Three-index inequalities that P, Q and G leave violated

Example 1: NF⁻ at 1.31 Å (doublet), in 6-31G

NF⁻, with its nuclei 1.31 Å apart along z. We keep 13 electrons in 16 localized ROHF/6-31G orbitals of the doublet, and freeze 4 core electrons. Filled in Hartree–Fock: 1 = s(N), 2 = px(N), 3 = σ(N–F), 4 = s(F), 5 = py(F), 6 = px(F). Half filled: 7 = py(N). Empty: 8 = σ*(N–F). Outer (empty, and beyond the valence shells): 9–12 = s, px, py, pz on N; 13–16 = s, px, py, pz on F.

H is the Hamiltonian in these orbitals, defined by its integrals rounded to doubles, and E₀ is its lowest doublet energy, in this finite basis and not the continuum. Energies are in millihartree, measured from the Hartree–Fock energy, rounded to −153.65231 hartree. Hartree–Fock means the solution that our iterations reach, which need not be the lowest. Bounds are proved, rounding errors included, and other numbers are only computed. The bounds are rounded outwards, and the windows between them come from the printed numbers. A solve can stop short of its optimum, usually by under 0.1 millihartree, so two solves of the same program can differ slightly.

A lower bound L comes from a semidefinite program that writes H − L as a sum of squares, plus terms that vanish at this electron number and spin. The P, Q and G conditions supply the squares O†O in which O is a sum of terms a_p a_q (P), of terms a†_p a†_q (Q), or of terms a†_p a_q and a constant (G). The T2′ condition supplies (C + u)†(C + u) + (C + v)(C + v)†, whose three-body parts cancel. Here C is a sum of cubic terms a†_p a_q a_r, and u and v are sums of single annihilators. The T1 condition supplies C†C + CC† with C a sum of terms a_p a_q a_r. We take the state with S_z = S, and call cubic terms doublet or quartet as they change S_z by ½ or 3/2. The quartet part of T2′ has no u or v, so it is plain T2. The dual program minimizes the energy over one- and two-electron density matrices that give the vanishing terms a zero mean and no allowed square a negative one. No real state need have these relaxed density matrices. A square's mean is a quadratic form in its coefficients, so each condition says that this form's matrix has no negative eigenvalue. To write it, we normal-order the terms with respect to Hartree–Fock, and count distinct products of spin-orbital operators as orthonormal.

An upper bound comes from a trial state, for which we try two or more choices of orbitals and starting point, suggested by a rough solve with the whole T2′ doublet, and keep the most promising. Apart from the bound, we compute the state's second-order perturbation correction, from a random sample of its terms if there are too many to sum.

A selected-CI trial state of about 500,000 determinants in localized orbitals gives E₀ ≤ −208.6, and second-order perturbation theory would lower its energy by 0.04. P, Q and G give E₀ ≥ −255.0, so the window between the bounds is 46.4 wide.

We show by hand that no state has the relaxed density matrices of P, Q and G. Any C that is cubic in creators and annihilators has {C†, C} = C†C + CC† ≥ 0, and this anticommutator is at most a two-electron operator. To find short C that violate it, we take the terms that weigh most in the lowest eigenvectors of the T1 and T2 matrices, up to 900 for each spin and symmetry, and run a beam search over sums of up to four of them. Here are a few, picked for both violation and variety, with their coefficients rounded to integers. Spin orbitals are written as an orbital's number and a spin, n is a†a, and means are in thousandths. Everything is real, so ⟨{B†, A}⟩ = ⟨{A†, B}⟩.

Inequality 1 is of type T1, on 5 = py(F), 7 = py(N) and 15 = outer py(F).
Let C = a15↓ a7↓ a5↓.
{C†, C} = 1 − n5↓ − n7↓ − n15↓ + n5↓ n7↓ + n5↓ n15↓ + n7↓ n15↓
operator | trial state | relaxed
n5↓ | 983.4 | 983.6
n7↓ | 11.7 | 496.4
n15↓ | 6.3 | 8.1
n5↓ n7↓ | 2.3 | 481.8
n5↓ n15↓ | 0.5 | 0.4
n7↓ n15↓ | 0.0 | 0.9
At the relaxed density matrices:
⟨{C†, C}⟩ = 1000 − 983.6 − 496.4 − 8.1 + 481.8 + 0.4 + 0.9 = −5.0
That is negative, where the trial state gives 1.4. Imposing T1 on this triple of orbitals, with every choice of spins, raises the lower bound by 0.16.

Inequality 2 is of type T2, on 2 = px(N), 5 = py(F) and 15 = outer py(F).
Let C = a†2↓ a15↑ a5↑.
{C†, C} = n2↓ + n5↑ n15↑ − n2↓ n5↑ − n2↓ n15↑
operator | trial state | relaxed
n2↓ | 987.1 | 539.9
n5↑ n15↑ | 1.5 | 1.2
n2↓ n5↑ | 980.0 | 537.4
n2↓ n15↑ | 7.6 | 5.6
At the relaxed density matrices:
⟨{C†, C}⟩ = 539.9 + 1.2 − 537.4 − 5.6 = −1.9
That is negative, where the trial state gives 1.0. Imposing T2′ on this triple of orbitals, with every choice of spins and any u and v, raises the lower bound by less than 0.01.

Inequality 3 is of type T1, on 5 = py(F), 7 = py(N) and 15 = outer py(F).
Let A = a7↓ a5↓ a15↑ and B = a15↓ a7↓ a5↑.
{A†, A} = 1 − n15↑ − n5↓ − n7↓ + n5↓ n15↑ + n7↓ n15↑ + n5↓ n7↓
{B†, B} = 1 − n5↑ − n7↓ − n15↓ + n5↑ n7↓ + n5↑ n15↓ + n7↓ n15↓
{A†, B} = −a†15↑ a†5↓ a15↓ a5↑
operator | trial state | relaxed
n15↑ | 7.8 | 9.0
n5↓ | 983.4 | 983.6
n7↓ | 11.7 | 496.4
n5↓ n15↑ | 4.8 | 4.4
n7↓ n15↑ | 0.8 | 2.6
n5↓ n7↓ | 2.3 | 481.8
a†15↑ a†5↓ a15↓ a5↑ | 3.5 | 3.6
n5↑ | 992.7 | 990.4
n15↓ | 6.3 | 8.1
n5↑ n7↓ | 11.0 | 491.2
n5↑ n15↓ | 4.3 | 4.3
n7↓ n15↓ | 0.0 | 0.9
At the relaxed density matrices:
⟨{A†, A}⟩ = 1000 − 9.0 − 983.6 − 496.4 + 4.4 + 2.6 + 481.8 = −0.2
⟨{B†, B}⟩ = 1000 − 990.4 − 496.4 − 8.1 + 491.2 + 4.3 + 0.9 = 1.5
⟨{A†, B}⟩ = −3.6
Take C = A + B. Then ⟨{C†, C}⟩ = −0.2 + 1.5 − 2·3.6 = −5.9.
That is negative, where the trial state gives 2.6. Imposing T1 on these triples of orbitals, with every choice of spins, raises the lower bound by 0.16.

Inequality 4 is of type T2, on 2 = px(N), 5 = py(F), 6 = px(F), 14 = outer px(F) and 15 = outer py(F).
Let A = a†15↓ a14↓ a2↓ and B = a†5↓ a6↓ a2↓.
{A†, A} = n15↓ + n2↓ n14↓ − n2↓ n15↓ − n14↓ n15↓
{B†, B} = n5↓ − n2↓ n5↓ + n2↓ n6↓ − n5↓ n6↓
{A†, B} = a†5↓ a†14↓ a15↓ a6↓
operator | trial state | relaxed
n15↓ | 6.3 | 8.1
n2↓ n14↓ | 7.1 | 1.0
n2↓ n15↓ | 6.3 | 6.0
n14↓ n15↓ | 0.6 | 0.6
a†5↓ a†14↓ a15↓ a6↓ | −5.4 | −6.2
n5↓ | 983.4 | 983.6
n2↓ n5↓ | 971.0 | 534.0
n2↓ n6↓ | 979.6 | 482.9
n5↓ n6↓ | 976.6 | 927.6
At the relaxed density matrices:
⟨{A†, A}⟩ = 8.1 + 1.0 − 6.0 − 0.6 = 2.5
⟨{B†, B}⟩ = 983.6 − 534.0 + 482.9 − 927.6 = 4.9
⟨{A†, B}⟩ = −6.2
Take C = A + B. Then ⟨{C†, C}⟩ = 2.5 + 4.9 − 2·6.2 = −5.0.
That is negative, where the trial state gives 11.1. Imposing T2′ on these triples of orbitals, with every choice of spins and any u and v, raises the lower bound by 0.11.

Inequality 5 is of type T1, on 2 = px(N), 6 = px(F), 10 = outer px(N) and 14 = outer px(F).
Let A = a14↓ a6↓ a2↓ and B = a10↓ a6↓ a2↓.
{A†, A} = 1 − n2↓ − n6↓ − n14↓ + n2↓ n6↓ + n2↓ n14↓ + n6↓ n14↓
{B†, B} = 1 − n2↓ − n6↓ − n10↓ + n2↓ n6↓ + n2↓ n10↓ + n6↓ n10↓
{A†, B} = −a†14↓ a10↓ + n2↓ a†14↓ a10↓ + n6↓ a†14↓ a10↓
operator | trial state | relaxed
n2↓ | 987.1 | 539.9
n6↓ | 992.3 | 940.9
n14↓ | 7.5 | 8.1
n2↓ n6↓ | 979.6 | 482.9
n2↓ n14↓ | 7.1 | 1.0
n6↓ n14↓ | 0.8 | 0.2
a†14↓ a10↓ | 1.2 | 1.5
n2↓ a†14↓ a10↓ | 0.4 | 0.0
n6↓ a†14↓ a10↓ | 0.9 | 0.2
n10↓ | 10.6 | 7.5
n2↓ n10↓ | 0.8 | 0.5
n6↓ n10↓ | 10.4 | 4.3
At the relaxed density matrices:
⟨{A†, A}⟩ = 1000 − 539.9 − 940.9 − 8.1 + 482.9 + 1.0 + 0.2 = −4.8
⟨{B†, B}⟩ = 1000 − 539.9 − 940.9 − 7.5 + 482.9 + 0.5 + 4.3 = −0.6
⟨{A†, B}⟩ = −1.5 + 0.0 + 0.2 = −1.3
Take C = 2A + B. Then ⟨{C†, C}⟩ = −4·4.8 − 0.6 − 4·1.3 = −25.0.
That is negative, where the trial state gives 3.6. Imposing T1 on these triples of orbitals, with every choice of spins, raises the lower bound by 0.18.

Inequality 6 is of type T1, on 2 = px(N), 6 = px(F) and 14 = outer px(F).
Let A = a6↓ a2↓ a14↑, B = a14↓ a2↓ a6↑ and D = a14↓ a6↓ a2↑.
{A†, A} = 1 − n14↑ − n2↓ − n6↓ + n2↓ n14↑ + n6↓ n14↑ + n2↓ n6↓
{B†, B} = 1 − n6↑ − n2↓ − n14↓ + n2↓ n6↑ + n6↑ n14↓ + n2↓ n14↓
{D†, D} = 1 − n2↑ − n6↓ − n14↓ + n2↑ n6↓ + n2↑ n14↓ + n6↓ n14↓
{A†, B} = a†14↑ a†6↓ a14↓ a6↑
{A†, D} = −a†14↑ a†2↓ a14↓ a2↑
{B†, D} = a†6↑ a†2↓ a6↓ a2↑
operator | trial state | relaxed
n14↑ | 7.6 | 8.9
n2↓ | 987.1 | 539.9
n6↓ | 992.3 | 940.9
n2↓ n14↑ | 7.4 | 2.3
n6↓ n14↑ | 5.1 | 4.6
n2↓ n6↓ | 979.6 | 482.9
a†14↑ a†6↓ a14↓ a6↑ | 4.3 | 4.1
a†14↑ a†2↓ a14↓ a2↑ | 0.3 | 0.4
n6↑ | 992.3 | 989.0
n14↓ | 7.5 | 8.1
n2↓ n6↑ | 979.6 | 534.8
n6↑ n14↓ | 5.0 | 4.4
n2↓ n14↓ | 7.1 | 1.0
a†6↑ a†2↓ a6↓ a2↑ | 0.1 | 1.9
n2↑ | 988.5 | 984.0
n2↑ n6↓ | 981.1 | 930.4
n2↑ n14↓ | 7.4 | 6.1
n6↓ n14↓ | 0.8 | 0.2
At the relaxed density matrices:
⟨{A†, A}⟩ = 1000 − 8.9 − 539.9 − 940.9 + 2.3 + 4.6 + 482.9 = 0.1
⟨{B†, B}⟩ = 1000 − 989.0 − 539.9 − 8.1 + 534.8 + 4.4 + 1.0 = 3.2
⟨{D†, D}⟩ = 1000 − 984.0 − 940.9 − 8.1 + 930.4 + 6.1 + 0.2 = 3.7
⟨{A†, B}⟩ = 4.1
⟨{A†, D}⟩ = −0.4
⟨{B†, D}⟩ = 1.9
Take C = 3A − 2B + D. Then ⟨{C†, C}⟩ = 9·0.1 + 4·3.2 + 3.7 − 12·4.1 − 6·0.4 − 4·1.9 = −41.8.
That is negative, where the trial state gives 12.3. Imposing T1 on these triples of orbitals, with every choice of spins, raises the lower bound by 0.14.

Inequality 7 is of type T2, on 2 = px(N), 5 = py(F), 6 = px(F), 7 = py(N), 14 = outer px(F) and 15 = outer py(F).
Let A = a†6↑ a7↓ a5↓, B = a†14↑ a15↓ a7↓, D = a†2↑ a7↓ a5↓ and F = a†2↑ a15↓ a5↓.
{A†, A} = n6↑ − n5↓ n6↑ − n6↑ n7↓ + n5↓ n7↓
{B†, B} = n14↑ − n7↓ n14↑ − n14↑ n15↓ + n7↓ n15↓
{D†, D} = n2↑ − n2↑ n5↓ − n2↑ n7↓ + n5↓ n7↓
{F†, F} = n2↑ − n2↑ n5↓ − n2↑ n15↓ + n5↓ n15↓
{A†, B} = a†14↑ a†5↓ a15↓ a6↑
{A†, D} = a†2↑ a6↑ − n5↓ a†2↑ a6↑ − n7↓ a†2↑ a6↑
{A†, F} = −a†2↑ a†7↓ a15↓ a6↑
{B†, D} = a†2↑ a†15↓ a5↓ a14↑
{B†, F} = −a†2↑ a†7↓ a5↓ a14↑
{D†, F} = −n2↑ a†7↓ a15↓ + n5↓ a†7↓ a15↓
operator | trial state | relaxed
n6↑ | 992.3 | 989.0
n5↓ n6↑ | 977.2 | 974.8
n6↑ n7↓ | 11.3 | 493.0
n5↓ n7↓ | 2.3 | 481.8
a†14↑ a†5↓ a15↓ a6↑ | 4.4 | 5.0
a†2↑ a6↑ | 2.1 | 4.0
n5↓ a†2↑ a6↑ | 1.8 | 4.7
n7↓ a†2↑ a6↑ | 0.2 | 2.7
a†2↑ a†7↓ a15↓ a6↑ | 0.1 | −0.4
n14↑ | 7.6 | 8.9
n7↓ n14↑ | 0.5 | 5.6
n14↑ n15↓ | 1.1 | 1.5
n7↓ n15↓ | 0.0 | 0.9
a†2↑ a†15↓ a5↓ a14↑ | −0.6 | −0.6
a†2↑ a†7↓ a5↓ a14↑ | −0.9 | −1.9
n2↑ | 988.5 | 984.0
n2↑ n5↓ | 972.4 | 974.1
n2↑ n7↓ | 11.3 | 486.1
n2↑ a†7↓ a15↓ | 5.0 | 9.5
n5↓ a†7↓ a15↓ | 0.2 | 8.2
n2↑ n15↓ | 6.3 | 6.5
n5↓ n15↓ | 0.5 | 0.4
At the relaxed density matrices:
⟨{A†, A}⟩ = 989.0 − 974.8 − 493.0 + 481.8 = 3.0
⟨{B†, B}⟩ = 8.9 − 5.6 − 1.5 + 0.9 = 2.7
⟨{D†, D}⟩ = 984.0 − 974.1 − 486.1 + 481.8 = 5.6
⟨{F†, F}⟩ = 984.0 − 974.1 − 6.5 + 0.4 = 3.8
⟨{A†, B}⟩ = 5.0
⟨{A†, D}⟩ = 4.0 − 4.7 − 2.7 = −3.4
⟨{A†, F}⟩ = 0.4
⟨{B†, D}⟩ = −0.6
⟨{B†, F}⟩ = 1.9
⟨{D†, F}⟩ = −9.5 + 8.2 = −1.3
Take C = 2A − 2B + D + F. Then ⟨{C†, C}⟩ = 4·3.0 + 4·2.7 + 5.6 + 3.8 − 8·5.0 − 4·3.4 + 4·0.4 + 4·0.6 − 4·1.9 − 2·1.3 = −27.6.
That is negative, where the trial state gives 19.8. Imposing T2′ on these triples of orbitals, with every choice of spins and any u and v, raises the lower bound by 0.21.

Now we try longer operators. For each condition below we find the lowest eigenvector of its whole matrix at the relaxed density matrices of P, Q and G. We rank its cubic terms by their squared coefficient times their diagonal element's height above that eigenvalue. We take the highest, with every choice of spins on the same orbitals, and impose the condition on those alone, with any u and v for T2′. The eigenvalues are those of that smaller matrix, in thousandths. A negative eigenvalue is a violation, and any above −0.05 is shown as 0.

T1 doublet:
cubic terms | lowest eigenvalue | fifth | E₀ ≥ | gain
28 | −5.7 | 0 | −254.9 | 0.1
114 | −7.7 | 0 | −254.8 | 0.2
328 | −8.7 | −2.6 | −254.1 | 0.9
3840 (all) | −9.0 | −6.4 | −238.7 | 16.3

T1 quartet:
cubic terms | lowest eigenvalue | fifth | E₀ ≥ | gain
20 | −6.0 | −0.9 | −254.6 | 0.4
60 | −6.2 | −1.7 | −254.4 | 0.6
1120 (all) | −6.2 | −3.4 | −251.3 | 3.7

T2′ doublet:
cubic terms | lowest eigenvalue | fifth | E₀ ≥ | gain
50 | −2.2 | 0 | −254.9 | 0.1
136 | −10.7 | 0 | −252.8 | 2.2
404 | −17.3 | −1.9 | −249.1 | 5.9
1142 | −20.1 | −7.8 | −242.1 | 12.9
12032 (all) | −21.5 | −18.4 | −210.3 | 44.7

Example 2: SiN at 2.60 Å (doublet), in 6-31G

The definitions and methods carry over from above, with every symbol now referring to this example.

SiN, with its nuclei 2.60 Å apart along z. We keep 9 electrons in 16 localized ROHF/6-31G orbitals of the doublet, and freeze 12 core electrons. Filled in Hartree–Fock: 1 = s(Si), 2 = πx(Si–N), 3 = πy(Si–N), 4 = s(N). Half filled: 5 = pz(N). Empty: 6 = πx*(Si–N), 7 = πy*(Si–N), 8 = σ*(Si–N). Outer (empty, and beyond the valence shells): 9–12 = s, px, py, pz on Si; 13–16 = s, px, py, pz on N.

Energies are in millihartree, measured from the Hartree–Fock energy, rounded to −342.95077 hartree.

A selected-CI trial state of about 1 million determinants in atom-centred orbitals gives E₀ ≤ −342.9, and second-order perturbation theory would lower its energy by less than 0.01. P, Q and G give E₀ ≥ −396.3, so the window between the bounds is 53.4 wide.

Inequality 1 is of type T1, on 1 = s(Si), 5 = pz(N) and 8 = σ*(Si–N).
Let C = a8↓ a5↓ a1↓.
{C†, C} = 1 − n1↓ − n5↓ − n8↓ + n1↓ n5↓ + n1↓ n8↓ + n5↓ n8↓
operator | trial state | relaxed
n1↓ | 972.5 | 926.3
n5↓ | 694.5 | 614.2
n8↓ | 274.5 | 204.6
n1↓ n5↓ | 675.5 | 568.6
n1↓ n8↓ | 264.8 | 166.2
n5↓ n8↓ | 22.5 | 3.4
At the relaxed density matrices:
⟨{C†, C}⟩ = 1000 − 926.3 − 614.2 − 204.6 + 568.6 + 166.2 + 3.4 = −6.9
That is negative, where the trial state gives 21.3. Imposing T1 on this triple of orbitals, with every choice of spins, raises the lower bound by 0.10.

Inequality 2 is of type T1, on 1 = s(Si), 5 = pz(N) and 8 = σ*(Si–N).
Let C = a8↓ a5↓ a1↑.
{C†, C} = 1 − n1↑ − n5↓ − n8↓ + n1↑ n5↓ + n1↑ n8↓ + n5↓ n8↓
operator | trial state | relaxed
n1↑ | 971.3 | 929.6
n5↓ | 694.5 | 614.2
n8↓ | 274.5 | 204.6
n1↑ n5↓ | 676.1 | 580.6
n1↑ n8↓ | 264.3 | 159.0
n5↓ n8↓ | 22.5 | 3.4
At the relaxed density matrices:
⟨{C†, C}⟩ = 1000 − 929.6 − 614.2 − 204.6 + 580.6 + 159.0 + 3.4 = −5.4
That is negative, where the trial state gives 22.6. Imposing T1 on this triple of orbitals, with every choice of spins, raises the lower bound by 0.10.

Inequality 3 is of type T2, on 1 = s(Si) and 5 = pz(N).
Let C = a†1↓ a5↑ a1↑.
{C†, C} = n1↓ + n1↑ n5↑ − n1↑ n1↓ − n1↓ n5↑
operator | trial state | relaxed
n1↓ | 972.5 | 926.3
n1↑ n5↑ | 848.3 | 806.4
n1↑ n1↓ | 966.9 | 920.7
n1↓ n5↑ | 850.5 | 816.4
At the relaxed density matrices:
⟨{C†, C}⟩ = 926.3 + 806.4 − 920.7 − 816.4 = −4.4
That is negative, where the trial state gives 3.4. Imposing T2′ on this triple of orbitals, with every choice of spins and any u and v, raises the lower bound by 0.03.

Inequality 4 is of type T2, on 1 = s(Si) and 8 = σ*(Si–N).
Let C = a†1↑ a8↑ a1↓.
{C†, C} = n1↑ − n1↑ n8↑ − n1↑ n1↓ + n1↓ n8↑
operator | trial state | relaxed
n1↑ | 971.3 | 929.6
n1↑ n8↑ | 149.9 | 95.8
n1↑ n1↓ | 966.9 | 920.7
n1↓ n8↑ | 150.6 | 83.0
At the relaxed density matrices:
⟨{C†, C}⟩ = 929.6 − 95.8 − 920.7 + 83.0 = −3.9
That is negative, where the trial state gives 5.1. Imposing T2′ on this triple of orbitals, with every choice of spins and any u and v, raises the lower bound by 0.48.

Inequality 5 is of type T1, on 3 = πy(Si–N) and 7 = πy*(Si–N).
Let A = a7↑ a3↑ a3↓ and B = a7↑ a3↑ a7↓.
{A†, A} = 1 − n3↑ − n7↑ − n3↓ + n3↑ n7↑ + n3↑ n3↓ + n3↓ n7↑
{B†, B} = 1 − n3↑ − n7↑ − n7↓ + n3↑ n7↑ + n3↑ n7↓ + n7↑ n7↓
{A†, B} = −a†3↓ a7↓ + n3↑ a†3↓ a7↓ + n7↑ a†3↓ a7↓
operator | trial state | relaxed
n3↑ | 639.5 | 746.6
n7↑ | 226.1 | 281.5
n3↓ | 106.7 | 434.7
n3↑ n7↑ | 14.9 | 74.5
n3↑ n3↓ | 6.4 | 372.7
n3↓ n7↑ | 6.9 | 15.6
a†3↓ a7↓ | −57.4 | 69.8
n3↑ a†3↓ a7↓ | 6.2 | 90.6
n7↑ a†3↓ a7↓ | 6.2 | −0.4
n7↓ | 54.2 | 182.3
n3↑ n7↓ | 10.3 | 40.0
n7↑ n7↓ | 10.8 | 120.7
At the relaxed density matrices:
⟨{A†, A}⟩ = 1000 − 746.6 − 281.5 − 434.7 + 74.5 + 372.7 + 15.6 = 0.0
⟨{B†, B}⟩ = 1000 − 746.6 − 281.5 − 182.3 + 74.5 + 40.0 + 120.7 = 24.8
⟨{A†, B}⟩ = −69.8 + 90.6 − 0.4 = 20.4
Take C = 2A − B. Then ⟨{C†, C}⟩ = 4·0.0 + 24.8 − 4·20.4 = −56.8.
That is negative, where the trial state gives 60.6. Imposing T1 on these triples of orbitals, with every choice of spins, raises the lower bound by 0.01.

Inequality 6 is of type T2, on 1 = s(Si), 2 = πx(Si–N) and 6 = πx*(Si–N).
Let A = a†1↓ a6↑ a1↑, B = a†1↓ a2↑ a1↑ and D = a†6↓ a6↑ a2↑.
{A†, A} = n1↓ + n1↑ n6↑ − n1↑ n1↓ − n1↓ n6↑
{B†, B} = n1↓ + n1↑ n2↑ − n1↑ n1↓ − n1↓ n2↑
{D†, D} = n6↓ + n2↑ n6↑ − n2↑ n6↓ − n6↑ n6↓
{A†, B} = n1↑ a†6↑ a2↑ − n1↓ a†6↑ a2↑
{A†, D} = −a†1↑ a†6↓ a1↓ a2↑
{B†, D} = a†1↑ a†6↓ a1↓ a6↑
operator | trial state | relaxed
n1↓ | 972.5 | 926.3
n1↑ n6↑ | 326.1 | 226.9
n1↑ n1↓ | 966.9 | 920.7
n1↓ n6↑ | 326.6 | 226.2
n1↑ a†6↑ a2↑ | −162.5 | −156.6
n1↓ a†6↑ a2↑ | −163.3 | −172.9
a†1↑ a†6↓ a1↓ a2↑ | −0.7 | −15.2
n1↑ n2↑ | 745.5 | 707.4
n1↓ n2↑ | 746.8 | 707.1
a†1↑ a†6↓ a1↓ a6↑ | 0.0 | −3.6
n6↓ | 317.9 | 182.5
n2↑ n6↑ | 128.0 | 74.4
n2↑ n6↓ | 105.1 | 40.1
n6↑ n6↓ | 195.7 | 120.8
At the relaxed density matrices:
⟨{A†, A}⟩ = 926.3 + 226.9 − 920.7 − 226.2 = 6.3
⟨{B†, B}⟩ = 926.3 + 707.4 − 920.7 − 707.1 = 5.9
⟨{D†, D}⟩ = 182.5 + 74.4 − 40.1 − 120.8 = 96.0
⟨{A†, B}⟩ = −156.6 + 172.9 = 16.3
⟨{A†, D}⟩ = 15.2
⟨{B†, D}⟩ = −3.6
Take C = 3A − 3B − D. Then ⟨{C†, C}⟩ = 9·6.3 + 9·5.9 + 96.0 − 18·16.3 − 6·15.2 − 6·3.6 = −200.4.
That is negative, where the trial state gives 211.1. Imposing T2′ on these triples of orbitals, with every choice of spins and any u and v, raises the lower bound by 1.23.

Inequality 7 is of type T2, on 1 = s(Si), 2 = πx(Si–N), 5 = pz(N) and 6 = πx*(Si–N).
Let A = a†1↓ a6↓ a1↑, B = a†1↓ a2↓ a1↑, D = a†5↑ a2↑ a1↑ and F = a†1↓ a5↓ a6↑.
{A†, A} = n1↓ − n1↑ n1↓ + n1↑ n6↓ − n1↓ n6↓
{B†, B} = n1↓ − n1↑ n1↓ + n1↑ n2↓ − n1↓ n2↓
{D†, D} = n5↑ + n1↑ n2↑ − n1↑ n5↑ − n2↑ n5↑
{F†, F} = n1↓ − n1↓ n6↑ + n5↓ n6↑ − n1↓ n5↓
{A†, B} = n1↑ a†6↓ a2↓ − n1↓ a†6↓ a2↓
{A†, D} = a†5↑ a†6↓ a1↓ a2↑
{A†, F} = a†1↑ a†6↓ a5↓ a6↑
{B†, D} = a†5↑ a†2↓ a1↓ a2↑
{B†, F} = a†1↑ a†2↓ a5↓ a6↑
{D†, F} = 0
operator | trial state | relaxed
n1↓ | 972.53 | 926.26
n1↑ n1↓ | 966.89 | 920.66
n1↑ n6↓ | 307.68 | 138.49
n1↓ n6↓ | 308.18 | 141.88
n1↑ a†6↓ a2↓ | 232.97 | 53.30
n1↓ a†6↓ a2↓ | 233.63 | 68.99
a†5↑ a†6↓ a1↓ a2↑ | −0.72 | −14.91
a†1↑ a†6↓ a5↓ a6↑ | −2.84 | −5.38
n1↑ n2↓ | 549.51 | 419.70
n1↓ n2↓ | 549.44 | 411.05
a†5↑ a†2↓ a1↓ a2↑ | −0.60 | −2.72
a†1↑ a†2↓ a5↓ a6↑ | −4.67 | −28.98
n5↑ | 873.35 | 848.07
n1↑ n2↑ | 745.45 | 707.35
n1↑ n5↑ | 848.31 | 806.39
n2↑ n5↑ | 668.17 | 628.11
n1↓ n6↑ | 326.64 | 226.17
n5↓ n6↑ | 238.68 | 154.80
n1↓ n5↓ | 675.55 | 568.57
At the relaxed density matrices:
⟨{A†, A}⟩ = 926.26 − 920.66 + 138.49 − 141.88 = 2.21
⟨{B†, B}⟩ = 926.26 − 920.66 + 419.70 − 411.05 = 14.25
⟨{D†, D}⟩ = 848.07 + 707.35 − 806.39 − 628.11 = 120.92
⟨{F†, F}⟩ = 926.26 − 226.17 + 154.80 − 568.57 = 286.32
⟨{A†, B}⟩ = 53.30 − 68.99 = −15.69
⟨{A†, D}⟩ = −14.91
⟨{A†, F}⟩ = −5.38
⟨{B†, D}⟩ = −2.72
⟨{B†, F}⟩ = −28.98
Take C = 6A + 4B + D + F. Then ⟨{C†, C}⟩ = 36·2.21 + 16·14.25 + 120.92 + 286.32 − 48·15.69 − 12·14.91 − 12·5.38 − 8·2.72 − 8·28.98 = −535.40.
That is negative, where the trial state gives 471.18. Imposing T2′ on these triples of orbitals, with every choice of spins and any u and v, raises the lower bound by 1.39.

Now we try longer operators.

T1 doublet:
cubic terms | lowest eigenvalue | fifth | E₀ ≥ | gain
30 | −23.7 | −1.7 | −395.9 | 0.4
66 | −38.1 | −16.5 | −394.4 | 1.9
288 | −44.2 | −24.3 | −392.0 | 4.3
3840 (all) | −45.0 | −34.1 | −384.7 | 11.6

T1 quartet:
cubic terms | lowest eigenvalue | fifth | E₀ ≥ | gain
20 | −10.7 | 0 | −396.3 | 0.0
60 | −11.0 | 0 | −396.3 | 0.0
1120 (all) | −11.1 | −3.0 | −396.2 | 0.1

T2 quartet:
cubic terms | lowest eigenvalue | fifth | E₀ ≥ | gain
20 | −21.8 | 0 | −395.8 | 0.5
60 | −29.1 | −2.8 | −395.5 | 0.8
200 | −31.0 | −7.2 | −395.3 | 1.0
3840 (all) | −31.4 | −23.1 | −387.8 | 8.5

T2′ doublet:
cubic terms | lowest eigenvalue | fifth | E₀ ≥ | gain
40 | −34.6 | −0.8 | −395.1 | 1.2
106 | −55.0 | −19.3 | −393.7 | 2.6
304 | −73.9 | −32.7 | −388.8 | 7.5
874 | −80.3 | −41.3 | −381.7 | 14.6
12032 (all) | −82.0 | −59.0 | −350.3 | 46.0